Bounds on the spin states of a triangle of two-orbital ions with eight electrons

The cluster has six orbitals and eight electrons, with model parameters in eV:
- ions A, B and C: orbitals a and b at ε = 0, with b raised by 0.5; U = 3, J = 0.7
Each atom has Σ εᵢnᵢ + U Σ nᵢ↑nᵢ↓, plus Kanamori's (U − 5J/2)nᵢnⱼ − 2J Sᵢ·Sⱼ + J(c†ᵢ↑c†ᵢ↓cⱼ↓cⱼ↑ + h.c.) for each pair of its orbitals. The hopping −t Σσ (c†ᵢσ cⱼσ + h.c.) has t = 1 for A(a)–B(a), B(a)–C(a) and A(a)–C(a); t = 0.5 for A(b)–B(b), B(b)–C(b) and A(b)–C(b).

E(S) is this finite model's lowest energy with total spin S, measured from 13.4 eV, the rounded minimum without hopping. Which spin is lowest, and how much of the Hilbert space does a proof need?

Bounds are rounded outwards (lower ones down, upper ones up, after a tiny safety margin that can shift even round values). Unless stated otherwise, differences and percentages come from the printed numbers, and those marked ≤ are rounded up.

Write n(s) for an atom with n electrons and spin s. The atomic multiplets used below are
- A, B and C: 0(0) at 0; 1(1/2) at 0 and 0.5; 2(1) at 1.4; 2(0) at 2.640, 2.8 and 4.360; 3(1/2) at 6 and 6.5; 4(0) at 12

Sort the states of spin S into classes by the multiplet on each atom, merging classes that differ by a symmetry of the bond pattern. If a state's parts have lengths xₖ, then ⟨H⟩ ≥ Σ fₖxₖ² − 2Σ τₖₗxₖxₗ, where fₖ is class k's atomic energy and τₖₗ, for l < k, is the norm of the hopping between two classes. So this comparison matrix's lowest eigenvalue bounds E(S) from below. H also conserves the parity of the electron count in each of {A(a), B(a), C(a)} and {A(b), B(b), C(b)}, so each parity sector can have its own matrix, and E(S) is at least the least of their bounds. Numerically a lowest state lies in (even, even) for S = 0, 1 and 2. There the matrix has 14 classes for S = 0, 10 classes for S = 1 and two classes for S = 2. Hopping within a class lowers f by the amount shown.

class | A B C | f | τ to earlier rows, S = 0 | τ to earlier rows, S = 1 | τ to earlier rows, S = 2 | x² at the bound, S = 2 | true weight
1 | 3(1/2) 3(1/2) 2(1) | 0.5 | 0.750 within | 1.18 within | 1.50 within | 0.746 | 0.746
2 | 3(1/2) 3(1/2) 2(0) | 1.24 | 0.793 to 1, 0.791 within | 0.793 to 1, 0.395 within | no such state | – | –
3 | 4(0) 2(1) 2(1) | 1.4 | 2.12 to 1 | 1.87 to 1 | 2.12 to 1 | 0.254 | 0.254
4 | 3(1/2) 3(1/2) 2(0) | 1.9 | 1.30 to 1, 0.458 to 2, 0.750 within | 1.03 to 1, 0.458 to 2, 0.750 within | no such state | – | –
5 | 3(1/2) 3(1/2) 2(0) | 2.24 | 0.770 to 1, 0.445 to 4, 0.419 within | 0.770 to 1, 0.445 to 4, 0.209 within | no such state | – | –
6 | 4(0) 2(1) 2(0) | 2.8 | no such state | 1.50 to 1, 1.50 to 4 | no such state | – | –
7 | 3(1/2) 3(1/2) 2(0) | 2.96 | 1.54 to 1, 0.407 to 2, 0.889 to 4, 0.209 within | 1.54 to 1, 0.407 to 2, 0.889 to 4, 0.105 within | no such state | – | –
8 | 4(0) 2(0) 2(0) | 3.88 | 1.26 to 2, 1.29 to 5 | no such state | no such state | – | –
9 | 3(1/2) 3(1/2) 2(0) | 3.96 | 0.396 to 1, 0.229 to 4, 0.814 to 5, 1.58 within | 0.396 to 1, 0.229 to 4, 0.814 to 5, 0.791 within | no such state | – | –
10 | 4(0) 2(0) 2(0) | 4.2 | 2.12 to 4 | no such state | no such state | – | –
11 | 4(0) 3(1/2) 1(1/2) | 12 + 6 + 0.5 − 13.4 = 5.1 | 1.22 to 1, 0.324 to 2, 1.73 to 3, 0.707 to 4, 0.629 to 7, 0.407 to 8, 1.00 to 10, 0.500 within | 1.22 to 1, 0.324 to 2, 1.41 to 3, 0.707 to 4, 1.41 to 6, 0.629 to 7, 0.500 within | no such state | – | –
12 | 4(0) 3(1/2) 1(1/2) | 12 + 6.5 − 13.4 = 5.1 | 0.612 to 1, 0.866 to 3, 0.354 to 4, 1.26 to 5, 0.814 to 8, 0.647 to 9, 0.500 to 10, 1.00 within | 0.612 to 1, 0.707 to 3, 0.354 to 4, 1.26 to 5, 0.707 to 6, 0.647 to 9, 1.00 within | no such state | – | –
13 | 4(0) 2(0) 2(0) | 5.6 | 0.458 to 2, 1.78 to 5, 0.889 to 7, 0.915 to 9, 0.707 to 11, 1.41 to 12 | no such state | no such state | – | –
14 | 4(0) 2(0) 2(0) | 7.32 | 0.647 to 7, 2.51 to 9, 0.407 to 11, 0.814 to 12 | no such state | no such state | – | –
15 | 4(0) 4(0) 0(0) | 10.6 | 1.00 to 11, 2.00 to 12 | no such state | no such state | – | –

With their entries unrounded, the matrices' lowest eigenvalues are at least −4.1170, −4.1211 and −2.2373. Next, keep all states below a cut in f. Alone they give an upper bound. Keeping their coupling to the rest, whose own block is replaced by floors from its comparison matrix, gives a lower bound. For S = 2 the cuts keep 9, 15, 15 and 15 of 15 states. The last row is a verified diagonalization, and the others took 0.4 s in all.

method | E(0) | E(1) | E(2)
classes by charge alone | ≥ −4.169 | ≥ −3.547 | ≥ −2.238
classes by multiplet | ≥ −4.117 | ≥ −4.122 | ≥ −2.238
classes by multiplet and parity | ≥ −4.117 | ≥ −4.122 | ≥ −2.238
cut at 1 eV | [−4.117, −0.999] | [−3.519, −0.999] | [−2.238, −0.999]
cut at 3 eV | [−2.104, −1.497] | [−1.729, −1.606] | [−2.238, −2.237]
cut at 6 eV | [−1.629, −1.626] | [−1.728, −1.727] | [−2.238, −2.237]
cut at 10 eV | [−1.629, −1.628] | [−1.728, −1.727] | [−2.238, −2.237]
all states | [−1.6290, −1.6289] | [−1.7275, −1.7274] | [−2.2373, −2.2372]

For S = 2 the multiplet bound in the sector shown is tight to 10⁻⁶ eV before rounding. Finer classes needn't help: for S = 1, splitting the charge classes by multiplet lowers the bound. The ground state is a quintet, and the triplet is 509.7 to 509.9 meV higher. Given its upper bound, the rows down to the cut at 3 eV already exclude the other spins shown. Comparing the bounds by multiplet and parity with each other would wrongly favour S = 1.

With every hopping scaled, the bound by multiplet and parity and a numerical eigenvector give these brackets.

factor | E(0) | E(1) | E(2) | width/|E(2)|
0.25 | [−0.393, −0.281] | [−0.391, −0.284] | [−0.25001, −0.24999] | ≤0.01%
0.5 | [−1.294, −0.619] | [−1.391, −0.641] | [−0.76874, −0.76873] | ≤0.01%
1.5 | [−7.217, −3.038] | [−7.005, −3.087] | [−3.72545, −3.72544] | ≤0.01%
2 | [−10.425, −4.492] | [−9.940, −4.618] | [−5.21932, −5.21931] | ≤0.01%